Nine quantum particles joined as a 6-clique with a tail of three: bounds from springs

Nine distinguishable particles of mass 1, except that number 7 has mass 10, move in the three-dimensional continuum at zero total momentum. They are bonded along 12, 13, 14, 15, 16, 23, 24, 25, 26, 34, 35, 36, 45, 46, 56, 67, 78, 89, and H = Σpᵢ²/2mᵢ + Σ_bonds v(r), with ħ = 1. Bound the ground-state energy E for v = ln r and v = r⁶.

Bounds are rounded outwards (lower ones down, upper ones up), and the constants in their formulas in the safe direction. Percentages come from the printed numbers.

If the kinetic energy is at least Σap², with each p conjugate to its bond, then E is at least the sum of the lowest levels e(a) of ap² + v. The naive split divides each particle's 1/2m equally among its bonds. Any springs kr²/2 on the bonds give a split that wastes nothing: if their ground state has ⟨r²⟩ = (3/2)D on a bond, then a = kD²/2 and p = Σₗ⟨rₗ·r⟩pₗ/⟨r²⟩ (optimized Hall–Post). In the tables D, a and e are rounded down in turn, and sums count each bond of a row. For k = 1 the normal modes' z = ω² solve (z − 6)⁴(5z⁴ − 51z³ + 124z² − 67z + 9) = 0, and are 0.207, 0.478, 2.65, 6, 6, 6, 6, 6.87, so Σω = ΣD ≈ 15.19.
bonds | naive a | D | a
12, 13, 14, 15, 23, 24, 25, 34, 35, 45 | 1/10 + 1/10 = 1/5 | 0.81649 | 0.33332
16, 26, 36, 46, 56 | 1/10 + 1/12 = 11/60 | 0.79470 | 0.31577
67 | 1/12 + 1/40 = 13/120 | 0.75717 | 0.28665
78 | 1/40 + 1/4 = 11/40 | 0.95124 | 0.45242
89 | 1/4 + 1/2 = 3/4 | 1.34522 | 0.90480

For v = ln r, scaling gives e(a) ≥ 1.04433 + (ln a)/2. The best springs obey k ∝ 1/D, solved by iteration (0.09 s) and rounded.
bond | naive e | e at k = 1 | tuned k | D | a | e
12 (×10) | 0.2396 | 0.49500 | 0.88 | 0.86710 | 0.33081 | 0.49122
16 (×5) | 0.1961 | 0.46795 | 0.92 | 0.83339 | 0.31948 | 0.47379
67 | −0.0670 | 0.41958 | 1 | 0.76526 | 0.29281 | 0.43021
78 | 0.3988 | 0.64775 | 0.62 | 1.23700 | 0.47435 | 0.67142
89 | 0.9004 | 0.99430 | 0.34 | 2.25904 | 0.86755 | 0.97328
Summing over bonds gives E ≥ 4.6087 (naive), 9.35138 (k = 1) and 9.35606 (tuned k). Parabolas α + 0.76 kr²/2 that touch v lie above it, so envelope theory gives Σα + (3/2)Σω ≤ −4.9040 + 20.6468 × √0.76, and E ≤ 13.0955. A Gaussian with variances sD has ⟨H⟩ ≤ 5.1617/s + 9 ln s + 5.7783, so E ≤ 9.7747 at s = 0.574. Write it as exp(−ρ²/4s). Any function of this hyperradius ρ sees at most −0.86029∇² + 18 ln ρ − 22.443 in 24 dimensions, the operator that reproduces those terms, so E ≤ 9.7130.
Thus 9.35606 ≤ E ≤ 9.7130. Relative to ⟨T⟩ = 9, the three splits fall short by 57%, 4.0% and 4.0%, and the envelope misses by 38%. Tuning the springs closes 1% of the gap left at k = 1.

For v = r⁶, scaling gives e(a) ≥ 4.33859 a^(3/4). The best springs obey k ∝ D², solved by iteration (0.08 s) and rounded.
bond | naive e | e at k = 1 | tuned k | D | a | e
12 (×10) | 1.297 | 1.9032 | 0.6 | 1.05703 | 0.33519 | 1.9112
16 (×5) | 1.215 | 1.8275 | 0.58 | 1.03861 | 0.31282 | 1.8147
67 | 0.819 | 1.6996 | 0.55 | 1.01424 | 0.28288 | 1.6828
78 | 1.647 | 2.3933 | 0.69 | 1.12686 | 0.43808 | 2.3362
89 | 3.496 | 4.0249 | 1 | 1.35960 | 0.92425 | 4.0896
Summing over bonds gives E ≥ 25.007 (naive), 36.2873 (k = 1) and 36.2941 (tuned k). Parabolas α + 5.01 kr²/2 that touch v lie below it, so envelope theory gives Σα + (3/2)Σω ≥ −13.486 + 18.073 × √5.01, and E ≥ 26.966. A Gaussian with variances sD has ⟨H⟩ ≤ 4.5185/s + 2352.0 s³, so E ≤ 37.873 at s = 0.159. Functions of its hyperradius see at most −0.75309∇² + 0.13462 ρ⁶ in 24 dimensions, so E ≤ 37.516.
Thus 36.2941 ≤ E ≤ 37.516. Relative to the best upper bound, the three splits fall short by 33%, 3.3% and 3.3%, and the envelope misses by 28%. Tuning the springs closes under 1% of the gap left at k = 1.